Onsager's bound for 20 line charges in a round harmonic trap

20 classical line charges (or point vortices) move in a plane: 4 of kind A (charge q = 1, stiffness s = 1), 4 of kind B (charge q = 1, stiffness s = 4) and 12 of kind C (charge q = 1, stiffness s = 6). A pair at distance r has the energy −qq′ ln r, and the trap gives each particle qsρ²/2, where ρ is its distance from the centre. A charge 4 of the same sign is fixed at the centre. Enclose the lowest energy E₀.

Bounds are rounded outwards (lower ones down, upper ones up). Percentage gaps come from the printed bounds.

Onsager's idea is to smear each charge over a disc of radius a. By Newton's theorem that can only lower the repulsions, and it adds the self-energy q²(1/8 − ½ ln a). The result is a charged fluid, whose energy is convex in its density, so it can't lie below the fluid's equilibrium.

The fluid. A layer that encloses the charge y balances at ρ² = y/s, and adds (y/2)(1 − ln(y/s)) per unit charge, whose integral is y²(3/8 − ¼ ln(y/s)). Stiffer kinds lie inside, with empty gaps between them.
kind | y | ρ | energy
C | 4 to 16 | 0.816 to 1.633 | 25.61
B | 16 to 20 | 2 to 2.236 | −18.22
A | 20 to 24 | 4.472 to 4.899 | −92.07
The total is −84.68.

Smearing also raises a particle's trap energy by (1/4)qsa². The two costs are least at a² = q/s, when the disc has the fluid's density, and then total q²(3/8 − ½ ln a). The table uses the unrounded a.
kind | a | cost each | cost in all
A | 1 | 0.375 | 1.50
B | 0.5 | 0.72157 | 2.89
C | 0.4082 | 0.82294 | 9.88
Subtracting 14.27 gives E₀ ≥ −98.95.

The best of 300 numerical descents gives −98.95 ≤ E₀ ≤ −95.65. Its particles lie at these ρ:
kind | fluid | crystal | 2a | median distance to the nearest particle of any kind
A | 4.47–4.90 | 4 at 4.62 | 2.00 | 3.20
B | 2.00–2.24 | 4 at 2.07 | 1.00 | 1.01
C | 0.82–1.63 | 8 at 1.18, 4 at 1.43 | 0.82 | 0.66

Overlapping discs account for 0.9% of the gap (uncertified, from unrounded values): 12 CC pairs within 0.82, the closest at 0.66. The rest is the smeared crystal's energy above the fluid's. Relative to Σq² = 20, the gap is 17%. Other shapes, each at its best size, do no better:
smearing | lower bound | gap
hollow rings | −99.91 | 21%
Gaussian clouds | −99.34 | 18%
discs of one radius, 0.466 | −99.82 | 21%